Intermediate Hamiltonians for the exponential well in two dimensions

In the continuum in two dimensions, H = −∇² + V(r) (ħ = 1, mass ½), with V(r) = −10e^(−r). Bound the lowest level E with m = 0 and with |m| = 1, by splitting off a solvable Coulomb Hamiltonian H₀ and projecting the rest on N functions. Errors, in brackets, are relative to the binding energy.

Bounds are rounded outwards (lower ones down, upper ones up), and the Sturmians' κ and Z in the safe direction. Errors come from the printed numbers.

Write H = H₀ + W with W > 0. By Cauchy–Schwarz, W ≥ Σ|i⟩(B⁻¹)ᵢⱼ⟨j| for any N functions, where Bᵢⱼ = ⟨i|1/W|j⟩. Bazley takes H₀'s lowest eigenstates, so the levels are bounded below by those of an N×N matrix, but capped at the first level of H₀ that is left out. Ritz's upper bound uses ⟨i|W|j⟩ in place of B⁻¹. Integrals and eigenvalues are enclosed in interval arithmetic, and errors are measured from the middle of a validated node count's interval. The tables give that matrix's lowest eigenvalue, the cap, and the resulting bounds.

For m = 0, −3.74754506 < E < −3.74754505, and the next level is between −0.3392 and −0.3391. The base potential −3.9/r leaves W = 3.9/r − 10e^(−r). H₀'s levels begin −15.21, −1.69 and −0.6084, and its first two reduced radial functions are √r e^(−39r/10) and (1 − 13r/5)√r e^(−13r/10). In the first, ⟨1/W⟩ ≈ 0.2624174, whose inverse 3.81072 replaces ⟨W⟩ = 546039/24200 ≈ 22.5636. For N = 2, with normalized functions, B ≈ [[0.2624174, −0.2834147], [−0.2834147, 2.375320]] and B⁻¹ ≈ [[4.37443, 0.521941], [0.521941, 0.483272]].
N | matrix's lowest | cap | lower | Ritz | lower, next level
1 | −11.399 | −1.69 | −11.40 (204%) | 7.4 (297%) | −1.69 (398%)
2 | −10.864 | −0.6084 | −10.87 (190%) | −2.07 (45%) | −1.179 (248%)
3 | −10.793 | −1521/4900 | −10.80 (188%) | −2.18 (42%) | −1.175 (246%)
4 | −10.768 | −169/900 | −10.77 (187%) | −2.21 (41%) | −1.174 (246%)
6 | −10.751 | −0.09 | −10.76 (187%) | −2.23 (40%) | −1.173 (246%)

Bound Coulomb states are not complete, but the Sturmians Sₙ, which are √r e^(−κr) times Laguerre polynomials orthonormal in the weight 1/r, are. With a base −Z/r, they make H₀ + κ² diagonal, with entries 2κ(n + 0.5) − Z for n = 0, 1, …. Projecting W on Sₙ/r then proves E ≥ −κ² if that diagonal plus B⁻¹ is positive, and no omitted entry is negative. Any Z ≥ 3.7 keeps W positive, and Z is taken about as large as the omitted entries allow. The Ritz column uses its own κ, at which −κ² is its result. For N = 1, κ = 1.949 and Z = 5.8 give the entries −3.851 and 0.047, and B⁻¹ ≈ 3.85142 lifts the first to 0.00042. For N = 2, κ = 1.93634 and Z = 9.6 give the entries −7.66366, −3.79098 and 0.0817. Then B ≈ [[0.1279741, −0.01705862], [−0.01705862, 0.1479201]], and the sum [[0.272417, 0.915214], [0.915214, 3.07497]] has determinant 0.000057.
N | κ | Z | lower | Sturmian Ritz | time
1 | 1.949 | 5.8 | −3.799 (1.4%) | −2.99 (20%) | 50 ms
2 | 1.93634 | 9.6 | −3.7495 (0.052%) | −3.717 (0.82%) | 0.1 s
3 | 1.93598 | 13.5 | −3.74802 (0.013%) | −3.7460 (0.041%) | 0.2 s
4 | 1.935882 | 17 | −3.747640 (0.0025%) | −3.7464 (0.031%) | 0.3 s
6 | 1.93585854 | 25 | −3.7475483 (0.000087%) | −3.747525 (0.00054%) | 0.5 s
From below, one Sturmian beats the best result with six bound states.

For |m| = 1, −1.0811652 < E < −1.0811651. With the base −3.9/r, H₀'s levels begin −1.69, −0.6084 and −1521/4900, and its first two reduced radial functions are r^(3/2) e^(−13r/10) and (1 − 13r/25)r^(3/2) e^(−39r/50). In the first, ⟨1/W⟩ ≈ 2.463455, whose inverse 0.405934 replaces ⟨W⟩ = 865111/1312200 ≈ 0.659283. For N = 2, with normalized functions, B ≈ [[2.463455, 0.3559600], [0.3559600, 1.568191]] and B⁻¹ ≈ [[0.419700, −0.0952666], [−0.0952666, 0.659302]].
N | matrix's lowest | cap | lower | Ritz
1 | −1.284 | −0.6084 | −1.29 (19%) | −1.030 (4.7%)
2 | −1.277 | −1521/4900 | −1.28 (18%) | −1.030 (4.7%)
3 | −1.275 | −169/900 | −1.28 (18%) | −1.030 (4.7%)
4 | −1.274 | −0.125702 | −1.28 (18%) | −1.030 (4.7%)
6 | −1.273 | −0.0676 | −1.28 (18%) | −1.030 (4.7%)

The deeper base −15/r, tuned for N = 6, has the levels −25, −9 and −225/49. In its lowest state, ⟨1/W⟩ ≈ 0.0329345, whose inverse 30.3633 replaces ⟨W⟩ = 632050/14641 ≈ 43.1699. For N = 2, with normalized functions, B ≈ [[0.03293454, −0.01343077], [−0.01343077, 0.1027483]] and B⁻¹ ≈ [[32.0729, 4.19242], [4.19242, 10.2805]].
N | matrix's lowest | cap | lower | Ritz
1 | 5.363 | −9 | −9.00 (732%) | 18.2 (1780%)
2 | −0.919 | −225/49 | −4.60 (325%) | −0.73 (32%)
3 | −1.0930 | −25/9 | −2.78 (157%) | −1.069 (1.1%)
4 | −1.0930 | −225/121 | −1.86 (72%) | −1.069 (1.1%)
6 | −1.0931 | −1 | −1.094 (1.2%) | −1.070 (1.0%)
The cap sets the lower bound on E at N = 1, 2, 3 and 4.

With Sturmians, the entries are 2κ(n + 1.5) − Z. For N = 1, κ = 1.065 and Z = 5.3 give the entries −2.105 and 0.025, and B⁻¹ ≈ 2.10581 lifts the first to 0.00081. For N = 2, κ = 1.0477 and Z = 7.3 give the entries −4.1569, −2.0615 and 0.0339. Then B ≈ [[0.23879109, 0.022704431], [0.022704431, 0.19384218]], and the sum [[0.078024, −0.49603], [−0.49603, 3.1554]] has determinant 0.00015.
N | κ | Z | lower | Sturmian Ritz | time
1 | 1.065 | 5.3 | −1.135 (5.0%) | −0.96 (11%) | 40 ms
2 | 1.0477 | 7.3 | −1.098 (1.6%) | −1.050 (2.9%) | 0.1 s
3 | 1.0419 | 9.3 | −1.0856 (0.41%) | −1.054 (2.5%) | 0.4 s
4 | 1.04017 | 11.4 | −1.08196 (0.074%) | −1.070 (1.0%) | 0.4 s
6 | 1.039814 | 15 | −1.081214 (0.0045%) | −1.08070 (0.043%) | 0.5 s
From below, three Sturmians beat the best result with six bound states.